A Delsarte–Yudin test of 9 mutually unbiased bases in dimension 8 as a ground state of (1 − r²)³ on ℂP⁷

N = 72 pure states of a system with 8 levels act as classical particles. Unit vectors x and y have the distance r = √(1 − |⟨x,y⟩|²). The energy E sums (1 − r²)³ over all 2556 pairs, and E₀ is its minimum. The candidate is all 9 mutually unbiased bases that are known to exist here.

The bounds from lower degrees are rounded down.

A vector is orthogonal to the 7 others of its basis, and has squared overlap 1/8 with the 64 in other bases.

With t = |⟨x,y⟩|², a pair has f(t) = t³. The zonal polynomials of ℂP⁷ are P₁ = (8t − 1)/7, P₂ = (45t² − 18t + 1)/28, P₃ = (220t³ − 165t² + 30t − 1)/84, … Decimals are calculated from unrounded values, and then rounded.
t | partners n | f | P₁ | P₂ | P₃
0 | 7 | 0 | −1/7 | 1/28 | −1/84
1/8 | 64 | 1/512 | 0 | −5/256 | 11/1536
So E/N = ½ Σ n f = 1/16. The candidate's structure factors S_k = 1 + Σ n P_k are S₁ = 0, S₂ = 0, S₃ = 11/8, so it's a 2-design. Any configuration's S_k are sums of squares, and for h = Σ c_k P_k,
2E/N = 72c₀ − h(1) + Σ n (f − h) + Σ_(k≥1) c_k S_k.
A bound needs h ≤ f and c₁, c₂, … ≥ 0.

Equality needs h to touch f at each of the candidate's values of t, tangentially except at 0. That takes degree 2, which the design's strength covers. The divided differences of f at 0, 1/8, 1/8 are
order 0: 0, 1/512, 1/512
order 1: 1/64, 3/64
order 2: 1/4
Newton's products expand as
t = 1/8 + (7/8) P₁
t(t − 1/8) = 7/576 + (77/320) P₁ + (28/45) P₂
So h = 23/4608 + (189/2560) P₁ + (7/45) P₂. The slack f − h = t(t − 1/8)² is nonnegative on [0, 1).

Hence E₀/N ≥ (72c₀ − h(1))/2 = (72 × 23/4608 − 15/64)/2. Both slack sums vanish exactly on the candidate, so it is a ground state, and E₀/N = 0.0625000 exactly. Newton's products have no negative coefficient on P₁, P₂, …, so the proof works for every f with nonnegative derivatives: the candidate is universally optimal in Cohn and Kumar's sense.

Lower degrees give 0.050 (degree 1, contacts at 0.113).